Lower bounds from spin-reflection positivity for a C₁₂H₁₂ non-Kekulé diradical with one hexagon in the Hubbard model

The molecule is C₁₂H₁₂, with the SMILES [CH2]C(=C)c1cccc(C=C)c1[CH2]. Its 12 carbons, numbered in that order, have one π orbital each, and the 12 bonds are 1–2–3, 4–5–…–10, 11–12, 2–4, 4–11 and 8–11. The Hamiltonian is H = −t Σ hᵢⱼ + U Σ nᵢ↑nᵢ↓, where hᵢⱼ = Σσ (c†ᵢσ cⱼσ + h.c.) hops along a bond. Here t = 1 and U = 4, so energies are in units of t.

E(M) is the lowest energy of this finite lattice model with 12 π electrons and Sᶻ = M, that is, with total spin at least M. We certify these energies and the spin gap.

Bounds are rounded outwards (lower ones down, upper ones up), unless marked ≈. Differences and percentages come from the printed numbers, and errors marked < are rounded up.

Atoms 1, 3, 4, 6, 8, 10 and 12 form one sublattice, against five in the other, and we start from half the difference, M = 1. Exchange particles and holes for the down spins, with a sign on one sublattice. A state becomes a 792×792 matrix W, indexed by the occupations a of seven up electrons and b of seven down holes. H acts as L(W) = TW + WT + D∘W, where T is the spinless hopping, ∘ multiplies entries, and D(a, b) = 28 − 4a·b. The cross term is minus a Gram matrix.

Replacing a Hermitian W by |W| can't raise that term and changes no other, so some lowest state has W₀ ⪰ 0 (Lieb). If W ≻ 0 and L(W) ⪰ eW, then E(1) tr(W₀W) = tr(W₀L(W)) ≥ e tr(W₀W). This matrix form of Barta's bound needs only 792×792 factorizations for 627,264 amplitudes. The Hückel levels are ±2.333, ±1.754, ±1.328, ±1.123, ±0.676 and 0 (twice). W = 1 has L(W) = 2T, so the lowest seven give e ≈ 2×(−7.214) = −14.428. The best determinant found gives −5.53803 and a converged Lanczos vector −6.69482. Errors below are measured from the latter, as shares of the correlation energy between the two, 1.15679.

The matrix exp(−βT) is a projected spin-density-wave state, and multiplying its entries by exp(−gD), a Gutzwiller factor, keeps it positive. With tr W² = 1 and δ = 10⁻⁷ added to the diagonal, the largest e and the Rayleigh quotient bracket E(1) (a dash is below −100):

β | g = 0 | g = 0.05 | g = 0.1 | g = 0.2 | g = 0.3
0.3 | [−8.7, −4.9] | [−9.4, −4.4] | [−10.1, −3.9] | [−11.2, −2.9] | [−12.1, −2.0]
0.5 | [−21, −5.6] | [−8.0, −5.6] | [−8.4, −5.3] | [−9.8, −4.2] | [−11.0, −3.1]
0.7 | [−62, −5.5] | [−18, −5.93] | [−7.60, −5.94] | [−8.8, −5.1] | [−10.1, −4.0]
1.5 | [–, −4.1] | [−54, −5.3] | [−20, −6.10] | [−9.1, −6.33] | [−9.3, −5.4]
3 | [–, −3.4] | [−71, −4.7] | [−33, −5.72] | [−18, −6.35] | [−13.8, −5.74]
10 | [–, −3.2] | [–, −4.6] | [–, −5.5] | [−67, −6.27] | [−75, −5.72]

The best lower bound here, at β = 0.7 and g = 0.1, errs by 78%, and the best upper bound, at β = 3 and g = 0.2, by 30%. The latter state's own lower bound is worse than that of W = 1. Lanczos vectors grown from W = 1 needn't be positive, so δ is tuned for their lower bounds.

steps | least eigenvalue of W | δ | E(1) ≥ | error | E(1) ≤ | error
4 | −0.02 | 0.1 | −9.91 | 278% | −5.481 | 105%
8 | −0.008 | 0.1 | −8.86 | 187% | −6.385 | 27%
12 | −0.01 | 0.1 | −11.00 | 372% | −6.620 | 6.5%
16 | −0.006 | 0.03 | −11.53 | 418% | −6.683 | 1.0%
24 | −2×10⁻⁴ | 0.003 | −10.11 | 295% | −6.69469 | 0.011%
32 | −6×10⁻⁶ | 3×10⁻⁴ | −7.79 | 95% | −6.69482 | <0.0009%

After 106 Lanczos steps, W's eigenvalues begin 0.735, 0.298, 0.239, 0.189 and 0.177. With δ = 10⁻⁹ it proves −6.69484 ≤ E(1) ≤ −6.69482, in 11 s. Other sectors go the same way.

M | size of W | free electrons | E(M) ≥ | E(M) ≤ | E(M) − E(M − 1)
0 | 924 | −14.428 | −6.6949 | −6.6948 | –
1 | 792 | −14.428 | −6.6949 | −6.6948 | [−0.0001, 0.0001]
2 | 495 | −13.076 | −6.0537 | −6.0536 | [0.6411, 0.6413]
3 | 220 | −10.830 | −5.0434 | −5.0433 | [1.0102, 1.0104]
4 | 66 | −8.174 | −3.7986 | −3.7985 | [1.2447, 1.2449]
5 | 12 | −4.666 | −2.1125 | −2.1124 | [1.6860, 1.6862]
6 | 1 | 0.000 | 0.0000 | 0.0000 | [2.1124, 2.1125]

So E(1) belongs to a triplet, no state lies more than 0.0001 below it, and the lowest state of higher spin is 0.6411 to 0.6413 above it, against 1.352 for free electrons.